Rydberg blockade on a 22-site patch of the maple-leaf lattice, at detuning Δ = 4

22 atoms sit on a triangular grid of spacing 1 (dots are empty):
 .   .   1   .   .   .
   .   2   3   4   .
 5   6   7   8   9   .
  10  11   .  12  13
 .  14  15  16  17  18
   .  19  20  21   .
 .   .   .  22   .   .
A radius of 1.3 blockades 44 pairs. No such pair may be doubly excited. In units of half the Rabi frequency, H = −Σ σˣᵢ − Δk on the allowed configurations, where k counts excited atoms and Δ = 4. Bound the lowest energy E₀.

Bounds, including those on Hψ/ψ, ⟨k⟩ and the cliques' levels, are rounded outwards (lower ones down, upper ones up) unless marked ≈. Widths come from the printed bounds.

Keeping the blockade only inside the cliques {1,2,3}, {4,8,9}, {5,10}, {6,7,11}, {12,16}, {13,17,18}, {14,15,19}, {20,21,22} enlarges the space, which can only lower the energy. Each clique is then a superatom whose drive grows as √size, with lowest level −(4 + √(16 + 4×3))/2 > −4.646 and −(4 + √(16 + 4×2))/2 > −4.45, so E₀ ≥ −6×4.646 − 2×4.45 = −36.776.

Off-diagonal elements are ≤ 0, so E₀ ≥ min Hψ/ψ for any ψ > 0 (Barta). The N(k) configurations with k excitations leave at most F(k) atoms free to be excited. Take ψ = 1.55ᵏ. Then Hψ/ψ (last column) is lowest for an excited set that leaves the most free:
k | N | such a set | its free atoms | F | −k/1.55 − 4k − 1.55F ≥
0 | 1 | {} | {1…22} | 22 | −34.1
1 | 22 | {1} | {4…22} | 19 | −34.1
2 | 187 | {1,4} | {5,6,7,10…22} | 16 | −34.1
3 | 784 | {1,4,5} | {7,11…22} | 13 | −34.09
4 | 1729 | {1,4,5,7} | {12…22} | 11 | −35.64
5 | 2002 | {1,4,5,7,14} | {12,13,16,17,18,20,21,22} | 8 | −35.63
6 | 1168 | {1,4,5,7,12,18} | {14,15,19,20,21,22} | 6 | −37.18
7 | 316 | {1,4,5,7,12,14,18} | {20,21,22} | 3 | −37.17
8 | 35 | {1,4,5,7,12,14,18,20} | {} | 0 | −37.17
So this ψ gives E₀ ≥ −37.18. From above, ψ = 4.5ᵏ weights the rows by N×20.25ᵏ, mostly k = 6 (5.3%), k = 7 (29.1%) and k = 8 (65.2%). The unrounded weights give ⟨k⟩ ≥ 7.589, so E₀ ≤ −(4 + 2/4.5)⟨k⟩ ≤ −33.72.

Now let ψ be any function of k. Barta gives E₀ ≥ −37.08 if every ratio r(k) = ψ(k+1)/ψ(k) has F(k)r(k) ≤ 37.08 − 4k − k/r(k−1). Rounding each down:
  r(0) = 37.08/22 → 1.685
  r(1) = (37.08 − 4 − 1/1.685)/19 → 1.709
  r(2) = (37.08 − 8 − 2/1.709)/16 → 1.744
  r(3) = (37.08 − 12 − 3/1.744)/13 → 1.796
  r(4) = (37.08 − 16 − 4/1.796)/11 → 1.713
  r(5) = (37.08 − 20 − 5/1.713)/8 → 1.77
  r(6) = (37.08 − 24 − 6/1.77)/6 → 1.615
  r(7) = (37.08 − 28 − 7/1.615)/3 → 1.581
and finally 37.08 − 32 − 8/1.581 ≈ 0.020 ≥ 0. This is a tridiagonal eigenproblem with squared off-diagonals (k+1)F(k) = 22, 38, 48, 52, 55, 48, 42, 24. Rayleigh's upper bound replaces F(k) by its mean (k+1)N(k+1)/N(k), giving 22, 2²×187/22 ≈ 34.0, 3²×784/187 ≈ 37.7, 4²×1729/784 ≈ 35.3, 5²×2002/1729 ≈ 28.9, 6²×1168/2002 ≈ 21.0, 7²×316/1168 ≈ 13.3, 8²×35/316 ≈ 7.09.

Or each excited atom brings its own factor:
atoms | neighbours | factor | true occupation ≈
1, 22 | 1: {2,3} | 1.99 | 0.80
5, 18 | 5: {6,10} | 2.56 | 0.84
4, 19 | 4: {3,8,9} | 1.99 | 0.73
2, 21 | 2: {1,3,6,7} | 1.5 | 0.12
9, 14 | 9: {4,8,12,13} | 1.28 | 0.11
10, 13 | 10: {5,6,11,14} | 1.61 | 0.09
3, 20 | 3: {1,2,4,7,8} | 1.28 | 0.01
6, 17 | 6: {2,5,7,10,11} | 0.22 | 0.0002
7, 16 | 7: {2,3,6,8,11} | 2.1 | 0.54
8, 15 | 8: {3,4,7,9,12} | 1.5 | 0.07
11, 12 | 11: {6,7,10,14,15} | 2.1 | 0.39
Of the 6244 configurations, none is worse than the first of these three:
  {1,4,7,10,12,15,18,21} excited, none free: −32 − 2/1.99 − 2/2.1 − 1/1.61 − 2/1.5 − 1/2.56 ≥ −36.303
  {1,4,5,7,12,14,18,20} excited, none free: −32 − 2/1.99 − 2/2.56 − 2/2.1 − 2/1.28 ≥ −36.302
  {1,5,7,9,14,16,18,22} excited, none free: −32 − 2/1.99 − 2/2.56 − 2/2.1 − 2/1.28 ≥ −36.302
So E₀ ≥ −36.303, against −37.18 with one factor.

Barta's and Rayleigh's bounds, each optimized separately, with parameters counted after symmetry and widths relative to the 2.8007 that driving provably gains below −32:
  ψ(k), from the two tridiagonal eigenvalues (8 parameters): [−37.0714, −33.7386], 119%
  a factor per excited atom (11 parameters, 0.1 s): [−36.2968, −34.6464], 59%
  × a function of k (18 parameters, 0.1 s): [−36.1065, −34.6473], 52%
  × a factor per free atom (27 parameters, 0.4 s): [−35.1157, −34.7716], 12%
  × pair factors at distance 2 in the blockade graph (52 parameters, 2 s): [−34.9717, −34.7823], 6.8%
  eigenvector (all 6244 configurations): [−34.8008, −34.8007]

With 52 parameters, the ψ found by minimizing ⟨H⟩ has min Hψ/ψ ≈ −42.58, while Barta's best ψ has ⟨H⟩ ≈ −34.71.

Eigenvectors also give E₀ ≥ −32.96 at Δ = 3.75 and −36.6571 at 4.25. By concavity in Δ, the ground state's ⟨k⟩ lies between 4(34.8007 − 32.96) = 7.3628 and 4(36.6571 − 34.8007) = 7.4256. So a measurement finds one of the 35 maximum independent sets with probability ≥ ⟨k⟩ − 7 ≥ 0.3628 (numerically 0.53).